CH₃ torsion in anisole: the A–E splitting

The CH₃ group of anisole (SMILES COc1ccccc1), with the dihedral C–C–O–C near 5°, turns about its C–O bond. In cm⁻¹, on 2π-periodic functions,

H = −5.33 d²/dφ² + V, V = 1299(1 − cos 3φ)/2 − 292(1 − cos 6φ)/2.

V was fitted to MP2/def2-TZVP energies along a relaxed scan, and F = 5.33 comes from the reduced moment of inertia; the rounded numbers define H.

H mixes the waves exp(imφ) only within a class of m modulo 3. Let E_A and E_E be the lowest levels for m ≡ 0 and m ≡ 1, and bound δ = E_E − E_A. All claims are about this model, not about experiment.

Bounds, including derived ones, are rounded outwards (lower ones down, upper ones up). Widths, ratios and the difference of two Ritz values come from the printed numbers.

With c = cos 3φ, V = 357.5 − 649.5c + 292c² ≥ 0. The positive function exp(bc) has local energy Hψ/ψ = V + 47.97(bc − b²(1 − c²)). At b = 1.2 that is 288.4232 − 591.936c + 361.0768c², least at c = 0.820, so by Barta's inequality both levels are at least 45.8.

In plane waves the diagonal is 5.33m² + 503.5, and m is coupled to m ± 3 by −324.75 and to m ± 6 by 73. For E_E keep the 5 waves m = −5, −2, 1, 4, 7, whose diagonal entries are 636.75, 524.82, 508.83, 588.78, 764.67. The lowest eigenvector of this block is about (0.243, 0.575, 0.659, 0.403, 0.119), and gives E_E ≤ 66.7.

Since V ≥ 0 and E_E ≤ 66.7, on the omitted waves H − E_E is at least the diagonal matrix 5.33m² − 66.7, which is 274.42 at m = −8, 466.3 at m = 10, 578.23 at m = −11 and 834.07 at m = 13, and larger beyond. Eliminating them (a Schur complement) therefore takes at most Σₘ H_am H_mb/(5.33m² − 66.7) from the block, as a matrix in a and b. The corners lose 324.75²/274.42 + 73²/578.23 = 393.53 at m = −5 and 324.75²/466.3 + 73²/834.07 = 232.56 at m = 7; the off-diagonal entries beside them lose −86.4 and −50.8, and the diagonal loses 19.4 at m = −2 and 11.4 at m = 4. With 46.4 subtracted from its diagonal, the lowered block has the positive pivots 196.8, 170.3, 107.4, 34.82, 8.3. So E_E ≥ 46.4.

Keeping more waves of least |m| in each class gives:

waves | E_A | E_E | δ | width/final δ | time
1 | ≤ 503.5 | ≤ 508.9 | no bound | – | 1 ms
3 | [−696, 101] | [−3308, 105] | [−3409, 801] | 2.0×10⁸ | 7 ms
5 | [60.04, 65.51] | [46.4, 66.7] | [−20, 7] | 1300000 | 20 ms
7 | [64.141, 64.209] | [64.142, 64.204] | [−0.07, 0.07] | 6500 | 30 ms
9 | [64.155, 64.177] | [64.152, 64.181] | [−0.025, 0.026] | 2400 | 40 ms
11 | [64.16224, 64.16246] | [64.16210, 64.16288] | [−0.0004, 0.0007] | 51 | 60 ms
13 | [64.1623059, 64.1623154] | [64.1623281, 64.1623346] | [1.2×10⁻⁵, 2.9×10⁻⁵] | 0.79 | 90 ms
15 | [64.16230739, 64.16230782] | [64.16232885, 64.16232978] | [2.10×10⁻⁵, 2.24×10⁻⁵] | 0.065 | 100 ms
17 | [64.16230745561, 64.16230745584] | [64.1623289985, 64.1623290009] | [2.15426×10⁻⁵, 2.15453×10⁻⁵] | 0.00013 | 100 ms
19 | [64.16230745560, 64.16230745574] | [64.16232899886, 64.16232899908] | [2.154312×10⁻⁵, 2.154348×10⁻⁵] | 1.7×10⁻⁵ | 200 ms

With 1 wave the omitted floor, 47.97 at |m| = 3, is not above the rounded upper bound 503.5, so E_A has no Schur bound. Barta's bound misses E_A by 18, or 840000 times δ, and the Schur bound overtakes it with 5 waves. The two levels' brackets separate with 13 waves. The difference of two Ritz values is no bound: with 11 waves it is 0.00042. For anisole the splitting is 645.84 to 645.86 kHz, 4.04×10⁻⁶ of the free rotor's value 5.33 cm⁻¹.

Changing one thing at a time:

change | waves | E_A | δ | lower end/2.154312×10⁻⁵
CD₃ (F = 2.72) | 25 | [43.055, 43.056] | [1.736×10⁻⁸, 1.737×10⁻⁸] | 0.000806
CT₃ (F = 1.86) | 29 | [34.395, 34.396] | [9.956×10⁻¹¹, 9.957×10⁻¹¹] | 4.62×10⁻⁶
cos 6φ term dropped | 19 | [121.73, 121.74] | [2.37927×10⁻⁶, 2.37934×10⁻⁶] | 0.110
coefficient 1299 lowered to 1100 | 19 | [48.330, 48.331] | [0.0001095, 0.0001096] | 5.08
coefficient 1299 raised to 1500 | 19 | [78.027, 78.028] | [4.658×10⁻⁶, 4.659×10⁻⁶] | 0.216

Without the term in cos 6φ H is Mathieu's operator with q = 1299/47.97 ≈ 27.0794. The deep-well formula 287.82·√(2/π)·q^(3/4)·exp(−4√q) gives 2.487×10⁻⁶, which is 1.05 times the certified 2.37927×10⁻⁶.

Gaps and ratios use the printed bounds unless stated. Intermediate decimals and uncertified values are each rounded from full precision. The final splitting is the row with 19 waves.